Randomly cut springs in a harmonic plaquette square lattice: the zero-point energy

Atoms of mass 1 on the infinite plaquette square lattice (disjoint 2×2 plaquettes, joined by link bonds) have one displacement x each. A site has 2 plaquette bonds and 2 link bonds. A bond costs ½K(x_i − x_j)², with K = 10 (plaquette) and 1 (link), and each site has a tether 20x². Independently, with probability 1/4, each link bond is removed.
Bound the quantum ground-state energy per atom, e, with ħ = 1.

Bounds and ranges, including those in percent, are rounded outwards (lower ends down, upper ends up). Gaps and other percentages come from the printed bounds.

Let ξ = 1 or 0 be the factor on a link bond's stiffness, so that ξ_k = ⟨ξᵏ⟩ = 3/4 for every k ≥ 1. With D the force-constant matrix in mass-weighted coordinates, e = ½ tr √D per atom. This is 3.910238 to 3.910239 if every ξ = 1, and 3.845095 to 3.845096 if every ξ = 0. It is jointly concave in the ξ's and, as a trace norm, jointly convex in their square roots. By Jensen's inequality, the uniform crystal with ξ = 3/4 gives e ≤ 3.8942, and that with ξ = 9/16 = ⟨√ξ⟩² gives e ≥ 3.8819. Raising one ξ lowers D^(−1/2), and with it the slope of e in any other, so e is also concave in the probability. Two pure domains thus give e ≥ 3/4 × 3.910238 + 1/4 × 3.845095 ≥ 3.8939.

At most μ₀ = 1 mode per atom can have ω > 0. The moments μ_k = tr Dᵏ per atom are sums over closed walks on the springs. Staying on one has the weight K(1/m_i + 1/m_j), and stepping to another at the same atom ±K/m (a tether is a spring with one end fixed). Using one link bond j times brings a factor ξ_j:
μ₁ = 60 + 2ξ₁ = 123/2
μ₂ = 3800 + 240ξ₁ + 4ξ₂ + 2ξ₁² = 31873/8
μ₃ = 252000 + 22800ξ₁ + 720ξ₂ + 360ξ₁² + 8ξ₃ + 12ξ₁ξ₂ = 1079421/4
μ₄ = 17360000 + 2016000ξ₁ + 89600ξ₂ + 46800ξ₁² + 1920ξ₃ + 2880ξ₁ξ₂ + 16ξ₄ + 32ξ₁ξ₃ + 18ξ₂² + 4ξ₁²ξ₂ + 2ξ₁⁴ ≈ 1.896863×10⁷

Now 2e sums ω over the modes, and μ_k sums ω²ᵏ. By Hölder's inequality, e ≤ ½√(μ₀μ₁) ≤ 3.9211 and e ≥ ½√(μ₁³/μ₂) ≥ 3.8204. Polynomials that are nonnegative for ω ≥ 0 and have no odd power beyond ω, summed over the modes, do better:
(ω − 7)²(ω − 9)²(ω² + 32ω + 319) = ω⁶ − 323ω⁴ + 61315ω² − 516096ω + 1266111 ≥ 0, so 1032192e ≤ 1266111μ₀ + 61315μ₁ − 323μ₂ + μ₃, or e ≤ 3.8946.
ω(ω − 7)²(ω − 9)²(319ω³ + 10208ω² + 117889ω + 516096) = 319ω⁸ − 86909ω⁶ + 9205309ω⁴ − 572548095ω² + 2048385024ω ≥ 0, so 4096770048e ≥ 572548095μ₁ − 9205309μ₂ + 86909μ₃ − 319μ₄, or e ≥ 3.8904.

Such polynomials with n double roots need the moments up to μ_2n, and the best roots are Gauss nodes. The moments are exact, from an expansion in the fluctuations of ξ with the listed number of terms.
n | μ_2n/μ_(2n−1) | terms | e ≥ | e ≤ | gap/upper bound | seconds from n − 1 to n
2 | 70.3 | 48 | 3.8908 | 3.8945 | 0.095% | 0.003
3 | 74.3 | 212 | 3.894002 | 3.894010 | 0.00021% | 0.005
In all, 3.894002 ≤ e ≤ 3.894010.

The random mixture lies 0.001% to 0.002% above two pure domains. At other probabilities, with n = 9:
probability | μ₁ | μ₂ | e ≥ | e ≤ | excess over domains
0.1 | 61.8 | 4021.22 | 3.903750 | 3.903751 | 0.0006% to 0.0007%
0.5 | 61 | 3922.5 | 3.877741 | 3.877742 | 0.001% to 0.002%
0.75 | 60.5 | 3861.125 | 3.861437 | 3.861438 | 0.001% to 0.002%
0.9 | 60.2 | 3824.42 | 3.851636 | 3.851637 | 0.0006% to 0.0008%